Adding strictly correlated dipoles to 7 sites of a square lattice

A finite lattice model has any number of dipoles, at most one per site. The sites are A (0,0), B (1,0), C (0,1), D (1,1), E (2,1), F (0,2), G (1,2):

  A B
  C D E
  F G

The dipolar pair energy 400/r³ is rounded to w = 400, 141, 50, 36 at squared distances r² = 1, 2, 4, 5. For 0 ≤ x ≤ 0.85 the mean occupations are ρ = A x, B 0.15 + x, C 0.4, D 0.95, E 0.4, F x, G 0.35. A plan is a mixture of configurations (lists of occupied sites) with these means, and V(x) is the least mean repulsion of any plan.

The pair energies are
    B   C   D   E   F   G
A 400 400 141  36  50  36
B     141 400 141  36  50
C         400  50 400 141
D             400 141 400
E                  36 141
F                     400

Lower bounds. For a potential u on the sites, let c be the least of repulsion minus summed u over the 128 configurations. Averaging over a plan gives V(x) ≥ c + Σ u_i ρ_i(x), a line of slope u_A + u_B + u_F. Each u below is optimal at the stated x, and a configuration that attains c is in brackets.
1. At x = 0, u = (177, 450, 450, 1086, 450, 177, 450) has c = 577 − 1713 = −1136 (ADE) and Σuρ = 1616.7 + 804x, so V ≥ 480.7 + 804x.
2. At x = 0.85, u = (991, 1068, 1341, 1586, 613, 886, 886) has c = 2509 − 5872 = −3363 (ABCDF) and Σuρ = 2758.6 + 2945x, so V ≥ −604.4 + 2945x.
3. Lines 1 and 2 cross at x ≈ 0.51, where u = (591, 941, 696, 1445, 577, 332, 591) has c = 1168 − 3309 = −2141 (ABDF) and Σuρ = 2229.95 + 1864x, so V ≥ 88.95 + 1864x.
4. Lines 1 and 3 cross at x ≈ 0.37, where u = (318, 591, 682, 1368, 500, 318, 591) has c = 804 − 2504 = −1700 (ADEF) and Σuρ = 2067.9 + 1227x, so V ≥ 367.9 + 1227x.
5. Lines 2 and 3 cross at x ≈ 0.64, where u = (872, 977, 1222, 1481, 613, 599, 613) has c = 1536 − 4297 = −2761 (ABCEG) and Σuρ = 2502.05 + 2448x, so V ≥ −258.95 + 2448x.
6. Lines 1 and 4 cross at x ≈ 0.27, where u = (318, 591, 591, 1277, 500, 227, 500) has c = 804 − 2322 = −1518 (ADEF) and Σuρ = 1913.2 + 1136x, so V ≥ 395.2 + 1136x.
7. Lines 3 and 4 cross at x ≈ 0.44, where u = (577, 850, 682, 1368, 500, 318, 591) has c = 1427 − 3386 = −1959 (ABDG) and Σuρ = 2106.75 + 1745x, so V ≥ 147.75 + 1745x.
8. Lines 3 and 5 cross at x ≈ 0.60, where u = (627, 977, 732, 1481, 613, 354, 613) has c = 1781 − 4052 = −2271 (ABDEF) and Σuρ = 2306.05 + 1958x, so V ≥ 35.05 + 1958x.
9. Lines 2 and 5 cross at x ≈ 0.70, where u = (900, 977, 1250, 1509, 613, 872, 886) has c = 1536 − 4626 = −3090 (ABCEG) and Σuρ = 2635.4 + 2749x, so V ≥ −454.6 + 2749x.
10. Lines 1 and 6 cross at x ≈ 0.26, where u = (268, 541, 541, 1177, 450, 177, 450) has c = 577 − 1895 = −1318 (ADE) and Σuρ = 1753.2 + 986x, so V ≥ 435.2 + 986x.
11. Lines 3 and 7 cross at x ≈ 0.49, where u = (591, 850, 696, 1354, 486, 332, 591) has c = 1168 − 3127 = −1959 (ABDF) and Σuρ = 2093.45 + 1773x, so V ≥ 134.45 + 1773x.
12. Lines 3 and 8 cross at x ≈ 0.57, where u = (605, 955, 710, 1459, 591, 332, 591) has c = 1168 − 3351 = −2183 (ABDF) and Σuρ = 2256.55 + 1892x, so V ≥ 73.55 + 1892x.
13. Lines 2 and 9 cross at x ≈ 0.76, where u = (977, 1054, 1327, 1586, 613, 872, 886) has c = 2509 − 5830 = −3321 (ABCDG) and Σuρ = 2750.9 + 2903x, so V ≥ −570.1 + 2903x.

Upper bounds. At both ends, and wherever the highest line changes, a plan attains it:
x = 0: 0.3 CD + 0.3 DE + 0.2 DG + 0.1 BDG + 0.05 BCEG + 0.05 CDE costs 0.3·400 + 0.3·400 + 0.2·400 + 0.1·850 + 0.05·664 + 0.05·850 = 480.7.
Lines 1 and 10, x = 45.5/182 = 0.25: 0.3 CDE + 0.25 BDF + 0.2 ADG + 0.1 BDG + 0.05 ADE + 0.05 BCEG + 0.05 CD costs 0.3·850 + 0.25·577 + 0.2·577 + 0.1·850 + 0.05·577 + 0.05·664 + 0.05·400 = 681.7.
Lines 10 and 6, x = 40/150 = 4/15: 19/60 CDE + 4/15 BDF + 7/30 ADG + 1/15 BDG + 0.05 BCEG + 1/30 ADE + 1/30 BCD costs (19/60)·850 + (4/15)·577 + (7/30)·577 + (1/15)·850 + 0.05·664 + (1/30)·577 + (1/30)·941 = 10472/15.
Lines 6 and 4, x = 27.3/91 = 0.3: 0.25 CDE + 0.2 ADG + 0.2 BDF + 0.1 ADEF + 0.1 BCD + 0.1 BDG + 0.05 BCEG costs 0.25·850 + 0.2·577 + 0.2·577 + 0.1·804 + 0.1·941 + 0.1·850 + 0.05·664 = 736.
Lines 4 and 7, x = 220.15/518 = 0.425: 0.35 ADEF + 0.225 BCD + 0.125 BCDG + 0.1 BDG + 0.075 ADG + 0.075 BDF + 0.05 BCEG costs 0.35·804 + 0.225·941 + 0.125·1532 + 0.1·850 + 0.075·577 + 0.075·577 + 0.05·664 = 889.375.
Lines 7 and 11, x = 13.3/28 = 0.475: 0.35 ADEF + 0.175 BCD + 0.175 BCDG + 0.125 BDF + 0.1 ABDG + 0.05 BCEG + 0.025 ADG costs 0.35·804 + 0.175·941 + 0.175·1532 + 0.125·577 + 0.1·1427 + 0.05·664 + 0.025·577 = 976.625.
Lines 11 and 3, x = 45.5/91 = 0.5: 0.35 ADEF + 0.2 BCDG + 0.15 BCD + 0.1 ABDG + 0.1 BDF + 0.05 ABDF + 0.05 BCEG costs 0.35·804 + 0.2·1532 + 0.15·941 + 0.1·1427 + 0.1·577 + 0.05·1168 + 0.05·664 = 1020.95.
Lines 3 and 12, x = 15.4/28 = 0.55: 0.3 ADEF + 0.25 BCDG + 0.2 ABDF + 0.1 BCD + 0.05 ABDG + 0.05 BCEG + 0.05 BDEF costs 0.3·804 + 0.25·1532 + 0.2·1168 + 0.1·941 + 0.05·1427 + 0.05·664 + 0.05·1154 = 1114.15.
Lines 12 and 8, x = 38.5/66 = 7/12: 0.3 ABDF + 17/60 BCDG + 4/15 ADEF + 1/15 BCDE + 0.05 BCEG + 1/60 ABDG + 1/60 BDEF costs 0.3·1168 + (17/60)·1532 + (4/15)·804 + (1/15)·1532 + 0.05·664 + (1/60)·1427 + (1/60)·1154 = 70633/60.
Lines 8 and 5, x = 294/490 = 0.6: 0.3 ABDF + 0.3 BCDG + 0.25 ADEF + 0.05 ABDEF + 0.05 BCDE + 0.05 BCEG costs 0.3·1168 + 0.3·1532 + 0.25·804 + 0.05·1781 + 0.05·1532 + 0.05·664 = 1209.85.
Lines 5 and 9, x = 195.65/301 = 0.65: 0.3 BCDG + 0.25 ABDF + 0.2 ADEF + 0.15 ABDEF + 0.05 ABCEG + 0.05 BCDF costs 0.3·1532 + 0.25·1168 + 0.2·804 + 0.15·1781 + 0.05·1536 + 0.05·1518 = 1332.25.
Lines 9 and 13, x = 115.5/154 = 0.75: 0.25 ABDEF + 0.25 ABDF + 0.2 BCDG + 0.1 ABDFG + 0.1 ACDEF + 0.05 ABCEG + 0.05 BCDF costs 0.25·1781 + 0.25·1168 + 0.2·1532 + 0.1·2054 + 0.1·2054 + 0.05·1536 + 0.05·1518 = 1607.15.
Lines 13 and 2, x = 34.3/42 = 49/60: 19/60 ABDEF + 11/60 BCDF + 1/6 ABDFG + 2/15 ABCDG + 7/60 ABDF + 0.05 ABCEG + 1/30 ACDEF costs (19/60)·1781 + (11/60)·1518 + (1/6)·2054 + (2/15)·2509 + (7/60)·1168 + 0.05·1536 + (1/30)·2054 = 108041/60.
x = 0.85: 0.35 ABDEF + 0.2 ABDFG + 0.15 BCDF + 0.1 ABCDF + 0.1 ABCDG + 0.05 ABCEG + 0.05 ABDF costs 0.35·1781 + 0.2·2054 + 0.15·1518 + 0.1·2509 + 0.1·2509 + 0.05·1536 + 0.05·1168 = 1898.85.
Mixing neighbouring plans attains it in between, so V is exact throughout. Its greatest sag below its end-to-end chord is 300.4, and relative to that the largest gap was 48% with 2 lines, 14% with 3, 8.9% with 4, 4.5% with 5 to 8 and 0.73% with 9 to 12.

At a kink two potentials are optimal, so their difference stops a combination of counts n from fluctuating:
x | slope | in every optimal plan
0.25 | 804 → 986 | n(ABCD) = 2
4/15 | 986 → 1136 | 2n(D) + n(ABCEFG) = 4
0.3 | 1136 → 1227 | n(CDFG) = 2
0.425 | 1227 → 1745 | n(AB) = 1
0.475 | 1745 → 1773 | n(ACF) − n(DE) = 0
0.5 | 1773 → 1864 | n(BDE) = 2
0.55 | 1864 → 1892 | n(ABCDE) = 3
7/12 | 1892 → 1958 | n(ABCDEFG) = 4
0.6 | 1958 → 2448 | 2n(C) + n(AF) = 2
0.65 | 2448 → 2749 | 39n(FG) + 4n(ACD) = 47
0.75 | 2749 → 2903 | n(ABCD) = 3
49/60 | 2903 → 2945 | n(ABCF) = 3
For any bias b between 1227 and 1745, V(x) − bx is least at x = 0.425. Of the slope's overall rise of 2141, the kink where the total number is sharp carries 66 at x = 7/12 (four dipoles).